Two bosons and an impurity in a one-dimensional trap

Two identical bosons A of mass 3 and an atom B of mass 1 move on a continuous line, each in a harmonic trap with ħ = ω = 1. Pairs repel by gδ(x − x′), with g(AA) = 0.5 and g(AB) = 1. E is the lowest level of odd parity of the internal motion, without the centre of mass's ½.

Bounds are rounded outwards (lower ones down, upper ones up). Gaps come from the printed numbers.

In mass-scaled coordinates this is a plane oscillator, where a pair of reduced mass μ makes a δ line of strength γ = g√μ: 0.5√(3/2) = 0.61237 for AA and 1√(3/4) = 0.86603 for AB. Each ordering fills a wedge of angle φ, with cos²φ = (3/2) × (3/4)/3² = 1/8 (69.295°) for AAB and cos²φ = (3/4) × (3/4)/1² = 9/16 (41.410°) for ABA. Free levels are 2, 4, 4, 6, 6, 6, 8, 8, …, and hard cores on all three pairs give 1 + 180°/69.295° in AAB, so 2 ≤ E ≤ 3.598.

In the free state with (1, 0) quanta along and across AA, √π V = 0.61237 + 2 × 0.86603 × 1/8 ≈ 0.829, so first order estimates 2 + 0.829/√π = 2.468.

Weinstein weakens each line by letting it act on only n Hermite modes. With G their free resolvent, each negative eigenvalue of 1/γ + G(ε) is a level lifted above ε. Take ε = 2.38 and the mode x exp(−x²/2), which leaves 0.88 for the motion across. On one line G = Γ(−0.19)/2Γ(0.31) = −1.0499. Between lines whose directions differ by θ, √π G = Σⱼ C(2j, j) 4⁻ʲ cos²ʲ⁻¹θ (cos²θ − 2j sin²θ)/(2j + 2 − ε):
AA and AB, θ = 69.295°: √(1/8) × [−1/0.38 − (13/16)/1.62 − (81/512)/3.62 − (205/8192)/5.62 − 0.00367/7.62 + …], so the whole series gives G = −0.6347
AB and the other AB, θ = 180° − 41.410°: −√(9/16) × [−1/0.38 − (5/32)/1.62 − (513/2048)/3.62 − 0.204/5.62 − 0.143/7.62 + …], so G = 1.2157.
On AA and the normalized sum of the AB modes (whose coupling to AA gains √2), 1/γ + G = [[1.6330 − 1.0499, −0.8976], [−0.8976, 1.1547 − 1.0499 + 1.2157]], with eigenvalues −0.019 and 1.92. Of one free level under 2.38, none can stay, so E ≥ 2.38. At 2.43, [[0.763, −0.816], [−0.816, 1.373]] lifts zero of one, too few.

Rayleigh–Ritz with polynomials in each wedge's polar coordinates gives upper bounds. Gaps are relative to the shift from 2, about 0.384.
n | trial functions | lower | upper | gap | time
1 | 4 | 2.383 | 2.414 | 8.1% | 80 ms
2 | 12 | 2.38426 | 2.38474 | 0.13% | 80 ms
4 | 40 | 2.384320 | 2.384334 | 0.0036% | 0.10 s
8 | 84 | 2.3843305 | 2.3843325 | 0.00052% | 0.14 s
16 | 180 | 2.38433209 | 2.38433243 | 8.9×10⁻⁵% | 0.26 s
So 2.38433209 ≤ E ≤ 2.38433243. Eight modes give 2.086 without AA (whose trial ⟨V⟩ is 0.237) and 2.274 without AB (whose trial ⟨V⟩ is 0.076).

The same methods enclose the other low levels of this symmetry.
level | free | bounds (lower at n = 8) | all cores hard
second | 4 | [4.334941, 4.334947] | 3 + 180°/69.295° ≈ 5.598 in AAB
third | 4 | [4.552510, 4.552512] | 1 + 360°/69.295° ≈ 6.195 in AAB
fourth | 6 | [6.300029, 6.300038] | 5 + 180°/69.295° ≈ 7.598 in AAB
fifth | 6 | [6.507395, 6.507397] | 3 + 360°/69.295° ≈ 8.195 in AAB
sixth | 6 | [6.594556, 6.594557] | 1 + 540°/69.295° ≈ 8.793 in AAB

Scaling all couplings:
g(AA), g(AB) | lower at n = 16 | upper
0.05, 0.1 | 2.0458217 | 2.0458218
0.25, 0.5 | 2.2115260 | 2.2115262
1, 2 | 2.6430634 | 2.6430650
5, 10 | 3.282737 | 3.282748